Stability against breakup of a biexciton with hole masses 5 and 1 and electron masses 5 and 2 in a plane

Four point charges move in a continuous plane, with H = Σ pᵢ²/2mᵢ + Σᵢ<ⱼ qᵢqⱼ/rᵢⱼ and ħ = 1. Particles 1 to 4 have charges +1, −1, −1, +1 and masses 5, 5, 2, 1. E is the bottom of the spectrum, at zero total momentum. Labels such as 12 name groups of particles. Is there a bound state, and by how much?

All bounds are rounded outwards (lower ones down, upper ones up), with T and the required −V rounded up. Percentages come from the printed numbers and, except the first trial function's, are rounded down.

By the HVZ theorem the continuum starts at the lowest breakup into two fragments. A trial energy proves binding only against lower bounds on those. A fragment with no attraction counts as 0, and a pair with attraction −g/r and ν = 1/mᵢ + 1/mⱼ has −2g²/ν. Triples are bounded below by a verified local energy (Barta) or by their pairs. Upper bounds come from Gaussians or from their own breakups. Rounded outwards:
12: g = 1, ν = 0.4, energy −5
13: g = 1, ν = 0.7, energy [−2.8572, −2.8571]
24: g = 1, ν = 1.2, energy [−1.6667, −1.6666]
34: g = 1, ν = 1.5, energy [−1.3334, −1.3333]
123: [−5.0256, −5.0076], at least 0.15% below its pair 12
124: [−5.0075, −5.0000], not shown to be below its pair 12
134: [−2.8660, −2.8572], not shown to be below its pair 13
234: [−1.7806, −1.7654], at least 5.9% below its pair 24

The breakups are:
fragments | their charges | energy
12 + 34 | 0, 0 | [−6.3334, −6.3333]
123 + 4 | −1, +1 | [−5.0256, −5.0076]
124 + 3 | +1, −1 | [−5.0075, −5.0000]
13 + 24 | 0, 0 | [−4.5239, −4.5237]
134 + 2 | +1, −1 | [−2.8660, −2.8572]
234 + 1 | −1, +1 | [−1.7806, −1.7654]
14 + 23 | +2, −2 | 0
The lowest is 12 + 34.

A first trial function is exp(−Σ aᵢⱼrᵢⱼ²), with a₁₂ = 9.8, a₁₃ = 0.022, a₂₄ = 0.0073, a₃₄ = 0.69 and the rest zero. Its kinetic energy is Σaν ≈ (9.8 × 0.4 + 0.022 × 0.7 + 0.0073 × 1.2 + 0.69 × 1.5) ≈ 4.98. Each ⟨1/r⟩ is √(2π/Ω), where Ω is the pair's resistance in a network of conductances aᵢⱼ: Ω₁₂ = 0.1020, Ω₁₃ = 34.23, Ω₁₄ = 34.95, Ω₂₃ = 34.28, Ω₂₄ = 35.00, Ω₃₄ = 1.438. The potential energy is −7.849 − 0.4284 + 0.4240 + 0.4281 − 0.4237 − 2.090 ≈ −9.94. The total, about −4.96, is 22% short of −6.3334.

Sums of such Gaussians, with every aᵢⱼ locally optimized as a random search adds terms, under a growing cap on their widths, give in ball arithmetic the upper bounds U. Margins are relative, and rounded down.
Gaussians | U | margin below −6.3334 | seconds
1 | −4.96 | −21.7% | 0.03
3 | −5.99 | −5.43% | 0.1
8 | −6.29 | −0.686% | 0.4
20 | −6.3376 | 0.0663% | 0.8
60 | −6.3858 | 0.827% | 1.6
200 | −6.3917 | 0.920% | 5.9

U first passes −6.3334 with 20 Gaussians. The system is bound, by at least 0.0583. A separate splitting of H into triples gives E ≥ −7.068, so the binding energy is at most 0.735.

In the last trial state (⟨1/r⟩ is rounded so as to raise the energy, and ⟨r⟩ is uncertified):
pairs | qᵢqⱼ | ⟨1/r⟩ | ⟨r⟩ | ⟨r⟩ of the pair alone
12 | −1 | 9.5969 | 0.214 | 0.200
13 | −1 | 1.8533 | 1.30 | 0.350
14 | +1 | 1.3169 | 1.42 | –
23 | +1 | 1.4667 | 1.32 | –
24 | −1 | 1.4744 | 1.41 | 0.600
34 | −1 | 2.6423 | 0.747 | 0.750
Its potential energy is thus V ≤ −12.783, and its kinetic energy is found to be T ≤ 12.045/m₁ + 11.818/m₂ + 1.2883/m₃ + 0.97527/m₄. For other masses the same state, best dilated, gives E ≤ −V²/(4T). That proves binding if it's below each breakup whose fragments don't have opposite charges, since a 1/r tail binds any that do. For example:
change | T | E ≤ | those breakups ≥ | verdict
m₁ × 0.8 | 6.9943 | −5.840 | −5.778 (12 + 34) | bound
m₁ × 1.25 | 5.9103 | −6.911 | −6.889 (12 + 34) | bound
m₂ × 0.8 | 6.9830 | −5.850 | −5.778 (12 + 34) | bound
m₂ × 1.25 | 5.9193 | −6.901 | −6.889 (12 + 34) | bound
m₃ × 0.8 | 6.5531 | −6.233 | −6.231 (12 + 34) | bound
m₃ × 1.25 | 6.2632 | −6.522 | −6.429 (12 + 34) | bound
m₄ × 0.8 | 6.6359 | −6.156 | −6.143 (12 + 34) | bound
m₄ × 1.25 | 6.1970 | −6.592 | −6.539 (12 + 34) | bound
At the original masses it's enough that −V ≥ 12.726 > √(4 × 6.3921 × 6.3334). The repulsions add up to at most 2.784 and can only raise thresholds, so they could all be 2.0% stronger.